Onsager's bound for 13 line charges in a round harmonic trap

13 classical line charges (or point vortices) move in a plane: 6 of kind A (charge q = 1, stiffness s = 1), 3 of kind B (charge q = 2, stiffness s = 4) and 4 of kind C (charge q = 1, stiffness s = 6). A pair at distance r has the energy −qq′ ln r, and the trap gives each particle qsρ²/2, where ρ is its distance from the centre. A charge 4 of the same sign is fixed at the centre. Enclose the lowest energy E₀.

Bounds are rounded outwards (lower ones down, upper ones up). Percentage gaps come from the printed bounds.

Onsager's idea is to smear each charge over a disc of radius a. By Newton's theorem that can only lower the repulsions, and it adds the self-energy q²(1/8 − ½ ln a). The result is a charged fluid, whose energy is convex in its density, so it can't lie below the fluid's equilibrium.

The fluid. A layer that encloses the charge y balances at ρ² = y/s, and adds (y/2)(1 − ln(y/s)) per unit charge, whose integral is y²(3/8 − ¼ ln(y/s)). Stiffer kinds lie inside, with empty gaps between them.
kind | y | ρ | energy
C | 4 to 8 | 0.816 to 1.155 | 11.7752
B | 8 to 14 | 1.414 to 1.871 | −0.7950
A | 14 to 20 | 3.742 to 4.472 | −93.7594
The total is −82.7792.

Smearing also raises a particle's trap energy by (1/4)qsa². The two costs are least at a² = q/s, when the disc has the fluid's density, and then total q²(3/8 − ½ ln a). The table uses the unrounded a.
kind | a | cost each | cost in all
A | 1 | 0.375 | 2.2500
B | 0.7071 | 2.193147 | 6.5794
C | 0.4082 | 0.82294 | 3.2918
Subtracting 12.1212 gives E₀ ≥ −94.91.

The best of 300 numerical descents gives −94.91 ≤ E₀ ≤ −91.09. Its particles lie at these ρ:
kind | fluid | crystal | 2a | median distance to the nearest particle of any kind
A | 3.74–4.47 | 6 at 4.03–4.08 | 2.00 | 2.91
B | 1.41–1.87 | 3 at 1.50 | 1.41 | 1.19
C | 0.82–1.15 | 4 at 1.07–1.11 | 0.82 | 1.00

Overlapping discs account for under 0.1% of the gap (uncertified, from unrounded values): 1 CC pair within 0.82, the closest at 0.78. The rest is the smeared crystal's energy above the fluid's. Relative to Σq² = 22, the gap is 17%. Other shapes, each at its best size, do no better:
smearing | lower bound | gap
hollow rings | −95.97 | 22%
Gaussian clouds | −95.33 | 19%
discs of one radius, 0.638 | −95.97 | 22%